Moment bounds for a ligand-bridged pair of ions of spin 1/2 and 1, with a hole

The cluster has four orbitals and four electrons, with model parameters in eV:
- ion A: orbital d₁ at ε = 0; U = 5
- ligand L: orbital p at ε = −4; U = 4
- ion B: orbitals d₁ and d₂ at ε = −3.4; U = 5, J = 0.8
Each atom has Σ εᵢnᵢ + U Σ nᵢ↑nᵢ↓, plus Kanamori's (U − 5J/2)nᵢnⱼ − 2J Sᵢ·Sⱼ + J(c†ᵢ↑c†ᵢ↓cⱼ↓cⱼ↑ + h.c.) for each pair of its orbitals. The hopping −t Σσ (c†ᵢσ cⱼσ + h.c.) has t = 1 for A(d₁)–L(p) and B(d₁)–L(p).

E(S) is this finite model's lowest energy with total spin S, measured from −8.2 eV, the rounded minimum without hopping. Do high-degree operators on single atoms or bilinears between atoms give the better lower bound?

Bounds are rounded outwards (lower ones down, upper ones up, after a tiny safety margin that can shift even round values). Gaps and percentages come from the printed numbers, and those marked ≤ are rounded up.

Writing n(s) for n electrons with spin s, the interacting atoms have these lowest energies at and near their fillings:
- A: 0(0) at 0; 1(1/2) at 0
- L: 0(0) at 0; 1(1/2) at −4; 2(0) at −4
- B: 1(1/2) at −3.4; 2(0) at −2.6; 2(1) at −4.2; 3(1/2) at 0.8

Without hopping, a lowest state has 0(0) on A, 2(0) on L and 2(1) on B, at −4 − 4.2. With it, numerical eigenvectors give E(0) ≤ −1.18677, E(1) ≤ −1.81188 and E(2) ≤ 0.0001. For certified lower bounds we minimize ⟨H⟩ over symmetric moments that make ⟨X†Y⟩ positive semidefinite for X and Y in one list for the whole cluster, in a state annihilated by Σnᵢ − 4, by the total Sᶻ − S and S⁺, and by operators that lead to an impossible sector. The list always has 1, c, c† and the bilinears within each atom.

One route adds the bilinears between atoms, which gives the D, Q and G conditions. The other makes each interacting atom's density matrix positive, and adds the spin-½ parts of its cubic operators c†cc and quintic ones c†c†ccc, with adjoints, in which just one orbital, a hopping one, appears an odd number of times. For example, with B's orbitals numbered in order, the commutator of c₁↑ with that atom's energy is −3.4c₁↑ + 5n₁↓c₁↑ + 2.6n₂↑c₁↑ + 3.4n₂↓c₁↑ − 0.8S⁻₂c₁↓ + 0.8c†₁↓c₂↓c₂↑. Spin dressing adds Sᶻc↑ + S⁻c↓, with an ion's spin and another atom's hopping electron.

constraints | moments for each S | seconds | E(0) ≥ | E(1) ≥ | gap/|E(1)|
atomic density matrices | 32, 59 | 0.1 | −2.829 | −2.694 | 49%
those + cubic | 53, 101 | 0.1 | −2.022 | −1.8461 | 1.9%
those + cubic + quintic | 69, 133 | 0.1 | −2.019 | −1.8456 | 1.9%
DQG | 53, 114 | 0.1 | −1.2402 | −1.81189 | ≤0.01%
DQG + atomic density matrices | 56, 119 | 0.2 | −1.2227 | −1.81189 | ≤0.01%
both routes | 81, 169 | 0.2 | −1.1980 | −1.81189 | ≤0.01%
both + spin dressing | 106, 229 | 0.4 | −1.1911 | −1.81189 | ≤0.01%

For the triplet, which hopping takes down to −1.81 eV, DQG ends within 0.01 meV, while the atomic route leaves 33.72 meV. The trial states put the singlet 625.11 meV above the triplet, and the table proves at least 620.78 meV. These are some uncertified optimal moments for S = 1, each rounded on its own, where a hop is Σσ (c†c + h.c.).

mean of | first row | with cubic | DQG | last row | trial state, symmetrized
electrons in A(d₁) | 1.000 | 0.666 | 0.653 | 0.653 | 0.653
electrons in L(p) | 1.000 | 1.425 | 1.431 | 1.431 | 1.431
electrons in B(d₁) | 1.000 | 0.909 | 0.916 | 0.916 | 0.916
electrons in B(d₂) | 1.000 | 1.000 | 1.000 | 1.000 | 1.000
spin squared on A | 0.750 | 0.482 | 0.472 | 0.472 | 0.472
spin squared on B | 1.888 | 1.826 | 1.843 | 1.843 | 1.843
hop A(d₁)–L(p) | 1.534 | 1.368 | 1.383 | 1.383 | 1.383
hop L(p)–B(d₁) | 1.249 | 0.764 | 0.719 | 0.719 | 0.719
spin product of A and B | 0.089 | 0.190 | 0.212 | 0.212 | 0.212

Scaling every hopping changes the comparison as follows.

S | factor | E(S) ≤ | with cubic | gap | DQG | gap
0 | 0.25 | −0.1165 | −0.411 | 253% | −0.1451 | 25%
0 | 0.5 | −0.3941 | −0.910 | 131% | −0.4490 | 14%
0 | 2 | −3.3045 | −4.448 | 35% | −3.3286 | 0.73%
0 | 4 | −8.3647 | −9.660 | 15% | −8.3813 | 0.20%
1 | 0.25 | −0.38491 | −0.3875 | 0.67% | −0.38492 | ≤0.01%
1 | 0.5 | −0.82230 | −0.8346 | 1.5% | −0.82231 | ≤0.01%
1 | 2 | −4.08436 | −4.1234 | 0.96% | −4.08437 | ≤0.01%
1 | 4 | −9.18621 | −9.2145 | 0.31% | −9.18622 | ≤0.01%